Ising tetrahedron of four spins with a uniform cavity mode

With Pauli matrices X, Y, Z, and no cut-off on the quanta, whose energy is the unit,
H = h + a†a + gV(a + a†), g = 0.5,
h = 0.25(X₁ + X₂ + X₃ + X₄) + 0.5(Z₁Z₂ + Z₁Z₃ + Z₁Z₄ + Z₂Z₃ + Z₂Z₄ + Z₃Z₄),
V = X₁ + X₂ + X₃ + X₄.
Enclose the lowest energy E.

Bounds are rounded outwards (lower ones down, upper ones up). Gaps come from the printed numbers.

h has the lowest level −1.514. With |A|² = A†A, dropping |a + gV|² leaves h − 0.25V² ≥ −5.229, where
V² = 4 + 2(X₁X₂ + X₁X₃ + X₁X₄ + X₂X₃ + X₂X₄ + X₃X₄).
The bound ignores the commutators
C = [h, V] = i(Y₁Z₂ + Z₁Y₂ + Y₁Z₃ + Z₁Y₃ + Y₁Z₄ + Z₁Y₄ + Y₂Z₃ + Z₂Y₃ + Y₂Z₄ + Z₂Y₄ + Y₃Z₄ + Z₃Y₄),
D = [V, C] = 4(Y₁Y₂ − Z₁Z₂ + Y₁Y₃ − Z₁Z₃ + Y₁Y₄ − Z₁Z₄ + Y₂Y₃ − Z₂Z₃ + Y₂Y₄ − Z₂Z₄ + Y₃Y₄ − Z₃Z₄),
C†C = 12 + 2(X₁X₂ + X₁X₃ + X₁X₄ + X₂X₃ + X₂X₄ + X₃X₄) + 4(Y₁Y₂ + Z₁Z₂ + Y₁Y₃ + Z₁Z₃ + Y₁Y₄ + Z₁Z₄ + Y₂Y₃ + Z₂Z₃ + Y₂Y₄ + Z₂Z₄ + Y₃Y₄ + Z₃Z₄) + 4(Y₁Y₂Z₃Z₄ + Y₁Z₂Y₃Z₄ + Y₁Z₂Z₃Y₄ + Z₁Y₂Y₃Z₄ + Z₁Y₂Z₃Y₄ + Z₁Z₂Y₃Y₄).

Eigenstates have ⟨[H, Va]⟩ = ⟨(C − V)a − gV²⟩ = 0. Adding cg times this and its adjoint turns the square into |a + g(1 − c)V − gcC|², and leaves h − g²[(1 + c²)V² − c(1 − c)D + c²C†C]. Its lowest level, a lower bound on E for any c, is at least −5.197 at c = 0.02, −5.185 at 0.03, −5.171 at 0.05, −5.188 at 0.1 and −5.280 at 0.15 (near the best of eleven values tried, 10 ms in all). For c = 0.05 the operator is
h − 0.250625V² + 0.011875D − 0.000625C†C = −1.01 + 0.25(X₁ + X₂ + X₃ + X₄) − 0.5025(X₁X₂ + X₁X₃ + X₁X₄ + X₂X₃ + X₂X₄ + X₃X₄) + 0.045(Y₁Y₂ + Y₁Y₃ + Y₁Y₄ + Y₂Y₃ + Y₂Y₄ + Y₃Y₄) + 0.45(Z₁Z₂ + Z₁Z₃ + Z₁Z₄ + Z₂Z₃ + Z₂Z₄ + Z₃Z₄) − 0.0025(Y₁Y₂Z₃Z₄ + Y₁Z₂Y₃Z₄ + Y₁Z₂Z₃Y₄ + Z₁Y₂Y₃Z₄ + Z₁Y₂Z₃Y₄ + Z₁Z₂Y₃Y₄).

The adiabatic bound works with the coordinate q = (a + a†)/2 instead. The zero-point energy of an oscillator of frequency κ gives a†a ≥ (1 − κ²)q² − (1 − κ)/2, and what is left can be minimized at each q. The lowest level of h + qV is concave in q, so it lies above its chords, and its slope is at most 4 in size. At q = −2.4, −2, …, 2.4 it is at least −8.741, −7.166, −5.601, −4.056, −2.554, −1.225, −1.515, −2.923, −4.44, −5.991, −7.559, −9.136, −10.719. With κ = 0.05 the worst piece is −1.251 − 3.9425q + 0.9975q² − 0.475, at q ≈ 1.976, so E ≥ −5.622. A finer and wider grid gives −5.622 at κ = 0.05, and a coherent state at q = 2 gives E ≤ −5.135.

Ritz gives −2.866 with 1 quantum, −3.679 with 2, −4.553 with 4, −5.085 with 8 and −5.1408965 with 16. From below, E ≥ x if every 16×16 pivot Fₙ = h + n − x − (n + 1)g²VFₙ₊₁⁻¹V is positive, where a completed square shows Fₙ ≥ n/2 for large n. With that and Ritz at 36 quanta, E is in [−5.1409055, −5.1409054] (60 ms). Relative to the shift from h's level (≈ 3.63) the gaps are 2.4% (square), 0.83% (commutator) and 13% (adiabatic).

uncertified means | h | V² | D | C†C
lowest level at c = 0 | −1.36 | 15.47 | 7.72 | 20.09
at c = 0.05 | −1.30 | 15.66 | 5.98 | 21.64
Ritz state, with ⟨a†a⟩ ≈ 3.9 | −1.24 | 15.78 | 4.51 | 23.92

As g varies, with the lower bounds on the left:
g | square | commutator (c) | adiabatic (κ) | E | coherent state
0.125 | −1.730 | −1.712 (0.15) | −1.991 (0.6) | [−1.697, −1.696] | −1.684
0.25 | −2.398 | −2.350 (0.1) | −2.735 (0.25) | [−2.314, −2.313] | −2.300
0.375 | −3.556 | −3.493 (0.1) | −3.922 (0.1) | [−3.459, −3.458] | −3.449
0.5 | −5.229 | −5.171 (0.05) | −5.622 (0.05) | [−5.141, −5.140] | −5.135
0.75 | −10.132 | −10.090 (0.03) | −10.569 (0.05) | [−10.073, −10.072] | −10.071
1 | −17.082 | −17.054 (0.02) | −17.543 (0) | [−17.044, −17.043] | −17.042